Quenched free energy of a disordered directed polymer on three lanes

A directed path runs along three lanes, and at each step stays, with weight x, or moves to an adjacent lane. It then gains the weight u, v or w of the lane it is in. Steps are independently of type A with v = 2, B with v = 3 or C with v = 6, equally likely, and x = 3, u = 1 and w = 1 throughout. Bound γ = lim ⟨ln Z⟩/N = −βf per step.

Bounds are rounded outwards (lower ones down, upper ones up), as are the least and greatest ratios below. Gaps come from the printed numbers.

The state is the lane. From the old state (row) to the new (column), the transfer matrices are A = [3 2 0; 1 6 1; 0 2 3], B = [3 3 0; 1 9 1; 0 3 3] and C = [3 6 0; 1 18 1; 0 6 3].

By Jensen, averaging Z itself bounds γ from above: (1/3)A + (1/3)B + (1/3)C = [9 11 0; 3 33 3; 0 11 9]/3 has the characteristic polynomial 3λ³ − 51λ² + 203λ − 231 and top eigenvalue (21 + √210)/3 ≈ 11.8305, so γ ≤ 2.4707. Multiplying each type's matrix by some c > 0 only adds ⟨ln c⟩ to γ, but can improve this annealed bound (Morita). Annealing shifts the types' frequencies to 0.195, 0.278 and 0.527, and c = (8, 6, 3) counters that. It gives [51 52 0; 17 156 17; 0 52 51]/3, with eigenvalue (207 + √18097)/6 ≈ 56.9208, and subtracting (1/3) ln 8 + (1/3) ln 6 + (1/3) ln 3 leaves γ ≤ 2.3851. Such weights on runs of 2 and 3 steps give 2.3846392 and 2.3846389. From below, ln Z is convex in the entries' logarithms, so each entry may be replaced by its geometric mean: [3 3.3019 0; 1 9.9058 1; 0 3.3019 3] has eigenvalue 10.7571, and γ ≥ 2.3755.

End the product of matrices with the column e = (1, 2, 1), which doesn't change γ. A step M after the k steps W multiplies Z by a weighted mean of the ratios of WMe's components to We's, whatever came earlier. So the mean logarithms of the least and greatest ratio bound γ.
k = 0: Ae = (7, 14, 7): 7; Be = (9, 20, 9): 9 to 10; Ce = (15, 38, 15): 15 to 19. So (1/3) ln 7 + (1/3) ln 9 + (1/3) ln 15 ≤ γ ≤ (1/3) ln 7 + (1/3) ln 10 + (1/3) ln 19, or 2.283 ≤ γ ≤ 2.398.
k = 1: AAe = (49, 98, 49): 7; ABe = (67, 138, 67): 67/7 to 69/7; ACe = (121, 258, 121): 121/7 to 129/7; BAe = (63, 140, 63): 7; BBe = (87, 198, 87): 29/3 to 99/10; BCe = (159, 372, 159): 53/3 to 93/5; CAe = (105, 266, 105): 7; CBe = (147, 378, 147): 49/5 to 189/19; CCe = (273, 714, 273): 91/5 to 357/19. So 2.363 ≤ γ ≤ 2.388.
k = 2: AAAe = (343, 686, 343): 7; AABe = (477, 962, 477): 477/49 to 481/49; AACe = (879, 1790, 879): 879/49 to 895/49; ABAe = (469, 966, 469): 7; ABBe = (657, 1362, 657): 657/67 to 227/23; ABCe = (1221, 2550, 1221): 1221/67 to 425/23; ACAe = (847, 1806, 847): 7; ACBe = (1197, 2562, 1197): 9.892 to 427/43; ACCe = (2247, 4830, 2247): 18.570 to 805/43; BAAe = (441, 980, 441): 7; BABe = (615, 1376, 615): 205/21 to 344/35; BACe = (1137, 2564, 1137): 379/21 to 641/35; BBAe = (609, 1386, 609): 7; BBBe = (855, 1956, 855): 285/29 to 326/33; BBCe = (1593, 3666, 1593): 531/29 to 611/33; BCAe = (1113, 2604, 1113): 7; BCBe = (1575, 3696, 1575): 525/53 to 308/31; BCCe = (2961, 6972, 2961): 987/53 to 581/31; CAAe = (735, 1862, 735): 7; CABe = (1029, 2618, 1029): 49/5 to 187/19; CACe = (1911, 4886, 1911): 91/5 to 349/19; CBAe = (1029, 2646, 1029): 7; CBBe = (1449, 3738, 1449): 69/7 to 89/9; CBCe = (2709, 7014, 2709): 129/7 to 167/9; CCAe = (1911, 4998, 1911): 7; CCBe = (2709, 7098, 2709): 129/13 to 169/17; CCCe = (5103, 13398, 5103): 243/13 to 319/17. The unrounded ratios give 2.3802 ≤ γ ≤ 2.3853.

Gaps are relative to the plain annealed bound's excess over the last row's midpoint, 0.0861.
k | sequences | γ ≥ | γ ≤ | gap | time
2 | 27 | 2.3802 | 2.3853 | 5.9% | <0.01 s
3 | 81 | 2.3837 | 2.3848 | 1.3% | <0.01 s
4 | 243 | 2.38444 | 2.38467 | 0.27% | <0.01 s
5 | 729 | 2.384598 | 2.384644 | 0.053% | <0.01 s
6 | 2,187 | 2.3846304 | 2.3846399 | 0.011% | 0.01 s
7 | 6,561 | 2.3846370 | 2.3846391 | 0.0024% | 0.04 s
8 | 19,683 | 2.38463844 | 2.38463886 | 0.00049% | 0.1 s

The periodic chain ABC = [60 564 33; 87 1188 87; 33 564 60] grows at 2.3826 per step, below γ. Long pure stretches, with eigenvalues 7, 6 + √15 and (21 + √273)/2, give 2.3892, above γ.